Pairing of 13 active neutrons in the orbits above ¹⁰⁰Sn: quasi-spin bounds

Above a frozen core, the model keeps five levels (d5/2, g7/2, s1/2, d3/2, h11/2) at ε = 0, 0.2, 2.4, 2.6, 3 MeV, with room for 3, 4, 1, 2, 6 time-reversed pairs. Of the 13 neutrons, one in d5/2 stays unpaired (seniority 1), and its fixed energy 0 is left out. With p_j pairs in level j, and S₊ = Σ S_j₊ creating a pair in any state,
H = 0.4 p₂ + 4.8 p₃ + 5.2 p₄ + 6 p₅ − G S₊S₋, G = 1 MeV.
Bound the lowest energy E in this sector.

Bounds are rounded outwards (lower ones down, upper ones up), and the terms that go into them to the safe side. Gaps come from the printed numbers, unless stated otherwise.

Blocking leaves Ω = 2, 4, 1, 2, 6 places for 6 pairs. The levels are quasi-spins 1, 2, 1/2, 1, 3, with S_j₊S_j₋ = p_j(Ω_j − p_j + 1). The Fermi sea p = (2, 4, 0, 0, 0) gives E ≤ 1.6 − 1·(2·1 + 4·1) = −4.4. The total quasi-spin is ≤ 15/2, so its Casimir gives S₊S₋ ≤ 6·10 = 60 and E ≥ 1.6 − 1·60 = −58.4. The state φ that attains 60 fills each level to 2/5, and has energy (2/5)·52.8 − 60 ≤ −38.8.

Cauchy–Schwarz. With weights w = 0.16, 0.28, 0.09, 0.16, 0.31 of sum 1, S₊S₋ ≤ Σ S_j₊S_j₋/w_j, so H ≥ Σ f_j(p_j) with convex f_j:
f₁ = −(1/0.16) p(3 − p), increments −12.5, 0
f₂ = 0.4 p − (1/0.28) p(5 − p), increments −13.9, −6.7, 0.4, 7.5
f₃ = 4.8 p − (1/0.09) p(2 − p), increments −6.3
f₄ = 5.2 p − (1/0.16) p(3 − p), increments −7.3, 5.2
f₅ = 6 p − (1/0.31) p(7 − p), increments −13.4, −6.9, −0.5, 6.0, 12.5, 18.9
The 6 smallest increments end at −6.7 (next: −6.3) and give p = (1, 2, 0, 1, 2), so E ≥ −12.5 − 20.63 + 0 − 7.3 − 20.26 ≥ −60.7.

Pair vibrations (RPA). Close the lowest two levels, with six pairs and energy 1.6. Let b = S_j₋/√Ω_j above and S_j₊/√Ω_j below. Then b†b is at most the number of excitations and [b, b†] ≤ 1, so Bogoliubov's sum of squares for true bosons, if stable, still bounds H from below. Give the bosons the coupling 0.17, and bound the other 0.83 of G by the Casimir. The modes solve
2/z + 4/(z − 0.4) + 1/(4.8 − z) + 2/(5.2 − z) + 6/(6 − z) = 1/0.17.
At z = 2.08 the left side is at most 0.9616 + 2.3810 + 0.3677 + 0.6411 + 1.5307 < 1/0.17, so this chemical potential is stable, and the roots below that are ≤ 0.12 and 2.08. Their shifts from the closed levels give the zero-point energy, so E ≥ 1.6 − (0.12 − 0) − (2.08 − 0.4) − 0.83·60 ≥ −50.0.

Barta. No off-diagonal element of H is positive, so E is at least the least local energy Hψ/ψ of any ψ > 0. With the amplitude Π x_j^p_j on each placement of the 6 pairs, Hψ/ψ = Σ 2ε_j p_j − G[6 + (Σ p_j/x_j)(Σ (Ω_j − p_j) x_j)]. For x = 1, 1, 0.73, 0.71, 0.68, the five lowest of the 76 fillings p and the highest are
(0, 0, 0, 2, 4): 34.4 − 1·(6 + 8.6993·8.09) ≥ −41.98
(0, 0, 0, 1, 5): 35.2 − 1·(6 + 8.762·8.12) ≥ −41.95
(0, 0, 1, 2, 3): 33.2 − 1·(6 + 8.599·8.04) ≥ −41.94
(0, 0, 0, 0, 6): 36 − 1·(6 + 8.824·8.15) ≥ −41.92
(0, 0, 1, 1, 4): 34 − 1·(6 + 8.661·8.07) ≥ −41.90
(0, 4, 0, 0, 2): 13.6 − 1·(6 + 6.9412·6.87) ≥ −40.09
So E ≥ −41.98.

Two-level pieces. Write H as a sum of four pieces, each with one step of the spectrum and a share of G, so that E is at least the sum of their minima. With q pairs above level k, a piece is tridiagonal in q, for two quasi-spins that Perron–Frobenius makes maximal.
k | piece | quasi-spins | q | lowest ≥
1 | 0.4 q − 0.05 S₊S₋ | 1, 13/2 | 4 to 6 | −1.020
2 | 4.4 q − 0.75 S₊S₋ | 3, 9/2 | 0 to 6 | −30.779
3 | 0.4 q − 0.07 S₊S₋ | 7/2, 4 | 0 to 6 | −3.067
4 | 0.8 q − 0.13 S₊S₋ | 9/2, 3 | 0 to 6 | −6.177
Piece 1 has diagonal (−0.5, −0.35, 0) and off-diagonal −0.05·(√90, √96). Shifted by 1.020, its pivots are 0.520, 0.237, 0.0087 > 0.
Piece 2 has diagonal (−4.5, −9.85, −12.2, −11.55, −7.9, −1.25, 8.4) and off-diagonal −0.75·(√54, √160, √252, √288, √250, 12). Shifted by 30.779, its pivots are 26.3, 19.8, 14.0, 9.12, 5.12, 2.08, 0.24 > 0.
Piece 3 has diagonal (−0.84, −1.21, −1.3, −1.11, −0.64, 0.11, 1.14) and off-diagonal −0.07·(√96, √210, √288, √300, √240, √126). Shifted by 3.067, its pivots are 2.23, 1.65, 1.14, 0.721, 0.388, 0.148, 0.027 > 0.
Summing all four, E ≥ −41.043.

The projected BCS state (S₁₊ + 0.97 S₂₊ + 0.72 S₃₊ + 0.7 S₄₊ + 0.67 S₅₊)⁶|blocked⟩/6! has a squared norm of about 370, the t⁶ coefficient of (1 + t)² (1 + 0.9409 t)⁴ (1 + 0.5184 t) (1 + 0.49 t)² (1 + 0.4489 t)⁶. It has ⟨p⟩ ≈ 1.05, 2.03, 0.351, 0.675, 1.90 and, from unrounded values, Σ 2ε_j⟨p_j⟩ ≤ 17.4134 and ⟨S₊S₋⟩ ≥ 58.165, so E ≤ 17.4134 − 1·58.165 ≤ −40.751. Barta's least and greatest local energies Hψ/ψ for a converged ψ > 0 (76 components, 20 ms) give −40.754 ≤ E ≤ −40.753, with ⟨p⟩ ≈ 1.05, 2.04, 0.352, 0.678, 1.89. That upper bound is a gain of 36.353 MeV on the sea, of which this projected state misses 0.0055%.

The column G = 1 gives the gap from each lower bound above to −40.753, as a share of that gain. The other two use their own gains, and retuned, unrounded bounds.
method | G = 0.25 | G = 1 | G = 4 | time
Casimir | 688% | 49% | 9.7% | <1 ms
Cauchy–Schwarz | 194% | 55% | 42% | 60 ms
bosons | 189% | 25% | 5.3% | 0.1 s
Barta | 124% | 3.4% | 0.13% | 30 ms
two-level pieces | 32% | 0.80% | 0.037% | 80 ms